Temple and Schur bounds for Fe₃ as a triangle

All 3 sites are Fe³⁺ (s = 5/2). H = Σ J Sᵢ·Sⱼ over 3 bonds (model values, cm⁻¹):
J = 26 on 1–3
J = 20 on 1–2
J = 15 on 2–3
Bound E(S), the lowest energy of total spin S, and find the ground state's spin.

Bounds are rounded outwards (lower ones down, upper ones up), and the squared elements w and the terms of Schur's sum are rounded up. Errors and differences come from the printed numbers.

With S(…) summing spins, H is H₀ = 26 S₁·S₃ + 15 S(1,3)·S₂ plus V = 5 S₁·S₂. If S(1,3) has spin a, H₀ has Kambe's levels ε = 5.5 a(a+1) + 7.5 S(S+1) − 293.125. Also 5 S₁·S₂ ≥ −5×(5/2)×(5/2 + 1) = −43.75.

By Weyl, a sector's nth level is at least its nth ε − 43.75; ρ is this bound for n = 2. Its first Kambe state has ⟨H⟩ = η ≥ E, where each bond of V adds J × projection factors × the dot product of the groups it joins. V's squared elements w to other states follow from 6j symbols, and only nonzero ones are listed. Temple gives E ≥ η − Σw/(ρ − η) if η < ρ. The Schur complement gives E ≥ L if L < ρ and Σ w/(ε − 43.75 − L) ≤ η − L.

S = 3/2, 4 multiplets: a = 1 at ε = −254, 2 at −232, 3 at −199, 4 at −155.
  η = −254 + 5×(1/2)×(−7/2) = −262.75, and ρ = −275.75.
  To a = 2 at −232: w = 5²×42/5 = 210
  Temple fails, as η ≥ ρ.
  Schur: L = −285.14 works, as 210/9.39 ≤ 22.365 ≤ 22.39.

S = 1/2, 2 multiplets: a = 2 at ε = −254.5, 3 at −221.5.
  η = −254.5 + 5×(1/2)×(−7) = −272, and ρ = −265.25.
  To a = 3 at −221.5: w = 5²×27/16 < 42.19
  Temple: E ≥ −272 − 42.19/6.75 ≥ −278.26.
  Schur: L = −275.95 works, as 42.19/10.7 ≤ 3.943 ≤ 3.95.

S = 5/2, 6 multiplets: a = 0 at ε = −227.5, 1 at −216.5, 2 at −194.5, 3 at −161.5, …
  η = −227.5 + 0 = −227.5, and ρ = −260.25.
  To a = 1 at −216.5: w = 5²×1225/48 < 638.1
  Temple fails, as η ≥ ρ.
  Schur: L = −273.98 works, as 638.1/13.73 ≤ 46.475 ≤ 46.48. Weyl's −271.25 is better.

Diagonalization certifies −271.8537 ≤ E(3/2) ≤ −271.8536. Errors from that upper end, relative to η − E ≈ −262.75 + 271.8536 = 9.1036, with Schur and Ritz keeping the lowest Kambe states exactly:
  Weyl: ≥ −297.75 (284%)
  1 state: ≥ −285.14 (146%), ≤ −262.75 (100%)
  2 states: ≥ −272.50 (7.1%), ≤ −271.05 (8.8%)
  3 states: ≥ −271.8559 (0.025%), ≤ −271.840 (0.15%)
Second-order perturbation theory, −262.75 − 210/22 ≈ −272.30, is too low by 4.9% of η − E.

For other spins Weyl gives E(7/2) ≥ −207.75 from a = 1, E(9/2) ≥ −118.25 from a = 2, E(11/2) ≥ −2.75 from a = 3, and no less for the rest. So S = 1/2 is lowest, by between −271.8537 + 272 = 0.1463 and −271.8536 + 275.95 = 4.0964 cm⁻¹.